Which operators carry a lower bound: 5 electrons in 4 orbitals of the radical [NH]C=C1CO1 with its C4–H8 and C4–H9 bonds stretched to 1.25 Å

The radical C₃H₄NO (SMILES [NH]C=C1CO1, with its heavy atoms numbered from the left), with its C4–H8 and C4–H9 bonds stretched from 1.08 to 1.25 Å. We keep 5 electrons in 4 localized ROHF/6-31G* orbitals of the doublet, and freeze the other 32. Filled in the mean field: 1 = σ(C4–H9), 2 = p(O). Half filled: 3 = p(N) − p(C3). Empty: 4 = σ*(C4–H9).

Let a_p and b_p remove an up and a down electron from orbital p, and E_pq = a_p†a_q + b_p†b_q. Then H = Σ h_pq E_pq + ½ Σ (pq|rs) (E_pq E_rs − δ_qr E_ps) is defined by these rounded integrals, with h_pq = h_qp and (pq|rs) = (qp|rs) = (rs|pq). Any others are set to zero. That can drop small repulsion integrals. With that and the rounding, this H is only a model of the active space. Energies are in millihartree.
h11 = −2087, h22 = −2117, h33 = −1345, h44 = −1374, h12 = 69, h13 = −5, h14 = −135, h23 = −95, h24 = −5, h34 = −34
(11|11) = 649, (11|22) = 274, (11|33) = 219, (11|44) = 606, (22|22) = 692, (22|33) = 323, (22|44) = 278, (33|33) = 399, (33|44) = 220, (44|44) = 613
(12|12) = 3, (13|13) = 4, (14|14) = 159, (23|23) = 52, (24|24) = 8, (34|34) = 4
(11|12) = 14, (11|13) = −22, (11|14) = 18, (11|23) = 5, (11|24) = −28, (11|34) = 18, (22|12) = −11, (22|13) = 7, (22|14) = 44, (22|23) = 112, (22|24) = 39, (22|34) = 8, (33|12) = −10, (33|13) = 14, (33|14) = 27, (33|23) = −30, (33|24) = 12, (33|34) = −16, (44|12) = 13, (44|13) = −20, (44|14) = −3, (44|23) = 6, (44|24) = −29, (44|34) = 20
(12|13) = −2, (12|14) = −14, (12|24) = −2, (12|34) = 2, (13|14) = 9, (13|23) = −3, (13|24) = 3, (13|34) = −2, (14|23) = 3, (14|24) = 9, (14|34) = −10, (23|24) = 10, (23|34) = 8, (24|34) = −2

E₀ is the lowest energy of this finite-basis H for N↑ = 3 up and N↓ = 2 down electrons. Write u_p = a_p†a_p and d_p = b_p†b_p for the occupations. ⟨H⟩ is linear in the moments, the expectation values of normal-ordered products, which make up the reduced density matrices (RDMs). As H is real, we can take the state to be real, so that a product and its adjoint have the same moment. Minimizing ⟨H⟩ over all values of the moments that meet a chosen set of necessary conditions is a semidefinite program, and gives a lower bound (the variational 2-RDM method, or bootstrap).

The N-representability conditions that we impose are:
- Sum rules: ⟨(N↑ − 3)X⟩ = ⟨(N↓ − 2)X⟩ = 0, where X is 1, a_p†a_q or b_p†b_q.
- Box bounds: a product of occupations has a moment between 0 and 1, and any other moment is within ±0.5.
- ⟨A†A⟩ ≥ 0 for each single operator A that is a product of one or two creators or annihilators.
- The square O†O has ⟨O†O⟩ ≥ 0 for every real combination O of the operators in a chosen basis, so that their moment matrix ⟨A†B⟩ is positive semidefinite. It has a block for each way of changing N↑ and N↓: a†a (with b†b and 1), a†b, b†a, aa, ba, bb, a†a†, a†b†, b†b†, a, b, a† and b†. Complete blocks give the P (pair), Q (hole pair) and G (particle–hole) conditions.

This H is small enough to diagonalize, so we do that first. To make a trial state, we take the main kets of the exact lowest state, and optimize and round their amplitudes. This trial state, which we don't normalize, gives an upper bound. In its kets, pq creates the singlet pair a_p†b_q† + a_q†b_p†, pp creates a_p†b_p†, and a lone p creates a_p†.
ψ = 500|11 22 3⟩ − 57|22 44 3⟩ + 6|12 44 3⟩ + 5|22 33 4⟩ − 5|22 44 1⟩ − 4|11 23 4⟩ + 3|11 33 4⟩ − 2|11 24 3⟩ − 2|11 44 3⟩ − 2|12 33 4⟩
Its energy is U ≈ −6312.679, and its correlation energy, counted from its first ket, is 18.7. The orbitals hold 1.97, 2.00, 1.00 and 0.03 electrons. By the gap we mean U minus the lower bound, and by a gain or loss a rise or fall of the lower bound. We also use E₀ to judge our progress and decide when to stop.

We start with all 137 operators in the basis. The bound is then −6312.724, and the gap is 0.045. Adding the T1 and T2 conditions as well, ⟨O†O + OO†⟩ ≥ 0 for every cubic O, would leave 0.045. The question is which of our operators the bound needs, if we let the gap grow to a limit of about 1.4. Choices are made before rounding, and ties or very near ties are broken arbitrarily. Gains, losses and computed bounds follow from the rounded gaps, so a very small gain or loss shows as zero. Moments, matrix entries, weights and other diagnostics are each rounded from unrounded values, so they can disagree in the last digits, or show as zero when small. Numbers are computed in floating point unless they are called proved. Proved bounds are rounded outwards, and the windows between them come from the printed numbers, as do percentages. By the minimizer we mean the optimal moments, taken near their analytic centre if they aren't unique.

Leaving aside the smallest blocks:
block | operators | gap without it | gap with no other block
a†a | 33 | 0.054 | 0.980
a†b | 16 | 0.055 | 220.7
b†a | 16 | 0.045 | 686
aa | 6 | 0.045 | 1898
ba | 16 | 0.045 | 504
bb | 6 | 0.045 | 1877
a†a† | 6 | 0.045 | 1965
a†b† | 16 | 0.115 | 180.4
b†b† | 6 | 0.045 | 1877

The dual solution is a certificate: it writes ⟨H⟩ as the bound plus nonnegative terms, such as weighted squares. A term's slack is its value in ψ, so the slacks add up to the gap and show where the bound, or ψ, falls short. In a tight certificate, an operator's square can therefore have a large weight only if the operator nearly annihilates ψ. A certificate's split into squares isn't unique, so squares that we quote in different places can come from different splits.

These are some of the certificate's main squares:
weight | operator | slack
933 | a2†b2† + 0.3 a3†b2† + 0.1 a2†b3† + 0.05 a4†b2† + … | 0.001
868 | a1†b4 − 0.11 a4†b1 − 0.04 a1†b1 + 0.03 a4†b4 + … | 0.0002
534 | a3†b4 − 0.23 a2†b4 − 0.08 a1†b3 − 0.08 a3†b3 + … | 0.003
516 | a1†b1† + 0.11 a4†b4† − 0.09 a3†b1† − 0.06 a1†b2† + … | 0.0001
471 | a2†b4 + 0.52 a1†b3 + 0.14 a2†b3 + 0.13 a3†b3 + … | 0.001
414 | a1†b4† + 0.68 a2†b3† − 0.16 a3†b3† + 0.13 a4†b1† + … | 0.011
226 | a2†a3 + 0.94 u2 − 0.42 b2†b1 − 0.99 + … | 0.002
58 | u1 + 0.53 d2 + 0.53 u2 − 2.08 + … | 0.001
10 | b1†b4 + 0.65 b2†b3 − 0.34 b1†b3 + 0.14 + … | 0.0001
Since a2†b2† puts an electron into the nearly full p(O), it nearly annihilates ψ, and its square averages to only 0.0001 there.
To see why a1†b4 and a4†b1 go together, note that a1†b4|22 44 3⟩ = −a4†b1|11 22 3⟩. These kets have amplitudes −57 and 500 in ψ, so they cancel in a1†b4 − 0.11 a4†b1. Its square averages to 0.00016 in ψ, against 0.013 for a1†b4 alone.
Since a3†b4 takes an electron from the nearly empty σ*(C4–H9), it nearly annihilates ψ, and its square averages to only 0.0001 there.

We first remove the whole of blocks b†a, aa, ba, bb, a†a†, b†b†, a, b, a† and b†, which leaves a gap of 0.047. We then try removing each operator in turn, and drop u2, a3†a1, a3†a2, u3, a3†a4, a4†a2, a4†a3, b2†b1, b2†b3, b3†b1, b3†b2, d3, a1†b1, a1†b2, a4†b3, a2†b4† and a3†b4†, which add little. That leaves a gap of 0.054. From here we remove one operator at a time. Removing an operator is like adding an infinite ε to its diagonal entry in the moment matrix. As ε grows, the bound falls at the rate Z, the operator's diagonal entry in the certificate's Gram matrix. But Z shrinks as other operators take over, at first over the range r = −Z/(dZ/dε). So Zr is a rough guide to the loss. It is usually too low, and far too low if the others can't take over fully. One extra solve gives Z and r for every operator, from the interior-point solver's Hessian on the central path at a barrier weight of gap/200. The first time, we try every removal by solving again. After that we try the four with the least Zr, five at random, and those that lost least when last tried. We take the one that loses least, and the tables show it with a random sample of the others that we tried.

Next we remove these, with the gap after each: a4†a1 → 0.055; u4 → 0.057; d2 → 0.058.

With 45 operators left, the gap is 0.058. We try 10 removals, and show 8.
operator | Z | r | Zr | loss
1 | 161 | 0.000030 | 0.005 | 0.043
a1†a2 | 0.84 | 0.0027 | 0.002 | 0.005
b1†b3 | 23 | 0.00031 | 0.007 | 4.59
b1†b4 | 0.74 | 0.0039 | 0.003 | 0.004
b4†b2 | 0.010 | 0.29 | 0.003 | 0.005
a3†b3 | 137 | 0.000007 | 0.001 | 37.9
a1†b4† | 566 | 0.00029 | 0.16 | 0.683
a3†b1† | 117 | 0.000006 | 0.001 | 8.57
We remove b1†b4, which moves an electron from σ*(C4–H9) to σ(C4–H9). That makes a1†b4 matter more: its loss rises from 2.925 to 4.33.
The new minimizer has ⟨b1†b3⟩ = −0.0032 (0.0000 in ψ; coefficient −10 in ⟨H⟩, counting every term with this moment). For A = b1†b3, B = b2†b4, C = b1†b4 and D = d1,
⟨A†A⟩ = ⟨d3⟩ − ⟨d1d3⟩ = 0.00017
⟨A†B⟩ = −⟨b1†b4†b3b2⟩ = 0.000039, ⟨B†B⟩ = ⟨d4⟩ − ⟨d2d4⟩ = 0.00023
⟨A†C⟩ = ⟨b3†b4⟩ − ⟨d1b3†b4⟩ = 0.00125, ⟨B†C⟩ = −⟨d4b1†b2⟩ = 0.00146, ⟨C†C⟩ = ⟨d4⟩ − ⟨d1d4⟩ = 0.0130
⟨A†D⟩ = ⟨b1†b3⟩ = −0.0032, ⟨B†D⟩ = ⟨d1b2†b4⟩ = −0.0047, ⟨C†D⟩ = ⟨b1†b4⟩ = −0.002, ⟨D†D⟩ = ⟨d1⟩ = 0.99
So O = A + B − 0.2C + 0.01D has ⟨O†O⟩ = −0.00014, against 0.000071 in ψ.

With 44 operators left, the gap is 0.062. We try 14 removals, and show 6.
operator | Z | r | Zr | loss
a1†a2 | 0.65 | 0.0039 | 0.003 | 0.004
b4†b2 | 0.010 | 0.31 | 0.003 | 0.005
a1†b3 | 238 | 0.000070 | 0.017 | 0.068
a2†b2 | 115 | 0.000018 | 0.002 | 22.00
a3†b2 | 78 | 0.000010 | 0.001 | 9.60
a1†b2† | 65 | 0.000019 | 0.001 | 4.44
We remove a1†a2, which moves an electron from p(O) to σ(C4–H9).

With 43 operators left, the gap is 0.066. We try 14 removals, and show 7.
operator | Z | r | Zr | loss
b3†b4 | 1.3 | 0.0053 | 0.007 | 0.014
b4†b2 | 0.0088 | 0.30 | 0.003 | 0.004
d4 | 114 | 0.00019 | 0.022 | 13.09
a3†b2 | 90 | 0.000011 | 0.001 | 9.62
a1†b2† | 60 | 0.000024 | 0.001 | 7.41
a1†b3† | 4.0 | 0.0013 | 0.005 | 13.23
a3†b3† | 407 | 0.000045 | 0.018 | 19.20
We remove b4†b2, which moves an electron from p(O) to σ*(C4–H9).

With 42 operators left, the gap is 0.070. We try 16 removals, and show 7.
operator | Z | r | Zr | loss
u1 | 34 | 0.00028 | 0.010 | 19.00
b3†b4 | 1.3 | 0.0053 | 0.007 | 0.014
a1†b3 | 244 | 0.000085 | 0.021 | 0.096
a2†b1 | 147 | 0.000038 | 0.006 | 27.06
a2†b4 | 712 | 0.000054 | 0.038 | 49.5
a3†b4 | 593 | 0.000045 | 0.027 | 55.9
a2†b2† | 749 | 0.000038 | 0.028 | 7.01
We remove b3†b4, which moves an electron from σ*(C4–H9) to p(N) − p(C3).

With 41 operators left, the gap is 0.084. We try 12 removals, and show 7.
operator | Z | r | Zr | loss
b1†b3 | 31 | 0.00054 | 0.017 | 21.33
b4†b1 | 0.10 | 0.037 | 0.004 | 0.024
a3†b2 | 75 | 0.000013 | 0.001 | 23.50
a3†b3 | 118 | 0.000012 | 0.001 | 38.0
a4†b1 | 16 | 0.035 | 0.56 | 3.85
a4†b2 | 0.25 | 0.31 | 0.078 | 0.285
a4†b1† | 299 | 0.00020 | 0.060 | 184.0
We remove b4†b1, which moves an electron from σ(C4–H9) to σ*(C4–H9).
The new minimizer has ⟨a1†b3†b4a4⟩ = 0.0016 (0.0000 in ψ; coefficient −20 in ⟨H⟩). For A = a1†a4, B = b4†b3 and C = b4†b1,
⟨A†A⟩ = ⟨u4⟩ − ⟨u1u4⟩ = 0.0131
⟨A†B⟩ = ⟨a1†b3†b4a4⟩ = 0.0016, ⟨B†B⟩ = ⟨d3⟩ − ⟨d3d4⟩ = 0.0003
⟨A†C⟩ = ⟨a1†b1†b4a4⟩ = −0.112, ⟨B†C⟩ = ⟨b1†b3⟩ − ⟨d4b1†b3⟩ = −0.001, ⟨C†C⟩ = ⟨d1⟩ − ⟨d1d4⟩ = 0.99
So O = A − B + 0.1C has ⟨O†O⟩ = −0.0021, against 0.00068 in ψ.

With 40 operators left, the gap is 0.108. We try 10 removals, and show 7.
operator | Z | r | Zr | loss
1 | 107 | 0.00043 | 0.046 | 0.199
a1†a3 | 0.32 | 0.0067 | 0.002 | 1.003
b1†b3 | 30 | 0.00037 | 0.011 | 36.0
a1†b3 | 188 | 0.00011 | 0.021 | 0.268
a2†b4 | 709 | 0.000076 | 0.054 | 94.0
a4†b2 | 0.25 | 0.35 | 0.088 | 0.309
a3†b1† | 93 | 0.000012 | 0.001 | 17.48
We remove the constant.
The new minimizer has ⟨d4b1†b2⟩ = −0.0107 (−0.001 in ψ; coefficient 8 in ⟨H⟩), ⟨d1⟩ = 0.9865, ⟨d2⟩ = 1.000, ⟨d4⟩ = 0.0134, ⟨d1d2⟩ = 0.986 and ⟨d1d4⟩ = 0. For O = d4 + 0.7 d1 + 0.7 b1†b2 − 0.7,
⟨O†O⟩ = ⟨d4⟩ + 0.49⟨d1⟩ + 0.49[⟨d2⟩ − ⟨d1d2⟩] + 0.49 + 1.4⟨d1d4⟩ + 1.4⟨d4b1†b2⟩ − 1.4⟨d4⟩ − 0.98⟨d1⟩ = 0.9936 (diagonal) − 1.0005 (cross terms) = −0.0069, against 0.0059 in ψ.

With 39 operators left, the gap is 0.307. We try 12 removals, and show 7.
operator | Z | r | Zr | loss
b1†b2 | 11 | 0.023 | 0.25 | 12.80
a1†b3 | 125 | 0.00010 | 0.013 | 0.300
a2†b3 | 127 | 0.000028 | 0.004 | 22.19
a3†b2 | 42 | 0.000084 | 0.004 | 23.43
a3†b3 | 44 | 0.000061 | 0.003 | 38.0
a4†b2 | 0.19 | 0.53 | 0.10 | 0.213
a4†b3† | 0.25 | 0.44 | 0.11 | 1.299
We remove a4†b2, which moves an electron from p(O) to σ*(C4–H9) and flips its spin.
The new minimizer has ⟨a1†b2†b4a4⟩ = −0.021 (−0.012 in ψ; coefficient 18 in ⟨H⟩) and ⟨a1†b1†b4a4⟩ = −0.1138 (−0.1125 in ψ; coefficient 318 in ⟨H⟩). For A = a1†b4, B = a4†b1 and C = a4†b2,
⟨A†A⟩ = ⟨d4⟩ − ⟨u1d4⟩ = 0.01313
⟨A†B⟩ = −⟨a1†b1†b4a4⟩ = 0.1138, ⟨B†B⟩ = ⟨d1⟩ − ⟨u4d1⟩ = 0.986
⟨A†C⟩ = −⟨a1†b2†b4a4⟩ = 0.021, ⟨B†C⟩ = ⟨b1†b2⟩ − ⟨u4b1†b2⟩ = 0.00, ⟨C†C⟩ = ⟨d2⟩ − ⟨u4d2⟩ = 0.99
So O = A − 0.12B − 0.02C has ⟨O†O⟩ = −0.00043, against 0.00010 in ψ.

With 38 operators left, the gap is 0.520. We try 12 removals, and show 7.
operator | Z | r | Zr | loss
a1†a3 | 2.3 | 0.0086 | 0.020 | 1.034
a1†a4 | 4.3 | 0.025 | 0.11 | 1.237
b4†b3 | 42 | 0.0041 | 0.17 | 42.3
a1†b3 | 22 | 0.00039 | 0.009 | 0.355
a3†b2 | 29 | 0.00028 | 0.008 | 27.93
a3†b3 | 10 | 0.00056 | 0.006 | 38.0
a4†b1† | 137 | 0.0022 | 0.30 | 240.2
We remove a1†b3, which moves an electron from p(N) − p(C3) to σ(C4–H9) and flips its spin.
The new minimizer has ⟨a1†b4†b3a4⟩ = 0.025 (0.000 in ψ; coefficient −20 in ⟨H⟩), ⟨d3⟩ = 0.002, ⟨d4⟩ = 0.013, ⟨u1d3⟩ = 0.001 and ⟨u4d4⟩ = 0.013. For O = a1†b3 + a4†b4,
⟨O†O⟩ = [⟨d3⟩ − ⟨u1d3⟩] + [⟨d4⟩ − ⟨u4d4⟩] − 2⟨a1†b4†b3a4⟩ = 0.001 + 0.000 − 0.050 = −0.049, against 0.0001 in ψ.

Every removal that we try now would take the gap past our limit, so we stop. A check of all the removals shows that the cheapest, of a1†a3, would raise it to 1.892. We end with these 37 operators, for which the bound is −6313.554 and the gap is 0.875:
Block a†a: u1, a1†a3, a1†a4, a2†a1, a2†a3, a2†a4, d1, b1†b2, b1†b3, b2†b4, b4†b3, d4
Block a†b: all but a1†b1, a1†b2, a1†b3, a4†b2 and a4†b3
Block a†b†: all but a2†b4† and a3†b4†

Losses don't add. Two operators that can stand in for each other lose more together than the sum, and two that need each other lose less. We try a random 40 of the 511 pairs that share an orbital or a block. These are the three that lose most relative to the sum, the two that lose least, and two more at random:
A | B | without A | without B | without both
a1†a3 | a1†b3† | 1.017 | 14.06 | 36.9
d1 | b4†b3 | 30.9 | 42.8 | 64.2
a1†b4 | a1†b1† | 33.8 | 52.3 | 218.3
a2†b1 | a3†b4 | 73.0 | 98.1 | 139.1
a2†b1 | a1†b3† | 73.0 | 14.06 | 87.0
a2†b3 | a3†b3† | 22.67 | 28.52 | 106.0
a2†b4 | a1†b4† | 99.8 | 238.8 | 312

The sum-of-squares certificate for the conditions that we chose, rounded to rational numbers and verified in exact arithmetic, proves E₀ ≥ −6313.555. These are some of its main squares:
weight | operator | slack
822 | a2†b2† + 0.24 a3†b2† − 0.18 a3†b1† + 0.18 a2†b3† + … | 0.02
709 | a1†b4 − 0.12 a4†b1 + 0.04 a4†b4 + … | 0.10
669 | a1†b1† + 0.12 a4†b4† + 0.09 a2†b3† − 0.05 a2†b1† + … | 0.01
665 | a2†b4 − 0.11 a3†b4 − 0.1 a2†b2 − 0.07 a2†b1 + … | 0.01
320 | a1†b2† + 0.05 a4†b2† − 0.03 a3†b1† + 0.03 a4†b4† + … | 0.07
202 | d1 − u1 + 0.29 b1†b2 + 0.25 a2†a1 + … | 0.17
Note that a1†b1†|22 44 3⟩ = a4†b4†|11 22 3⟩. These kets have amplitudes −57 and 500 in ψ, so they cancel in a1†b1† + 0.11 a4†b4†. Its square averages to 0.00011 in ψ, against 0.013 for a1†b1† alone.

With the trial state, we have proved −6313.555 ≤ E₀ ≤ −6312.679, a window of 0.876, or 4.7% of ψ's correlation energy. Our earlier diagonalization gave E₀ ≈ −6312.725, so the lower bound is off by 0.830 and the upper by 0.046.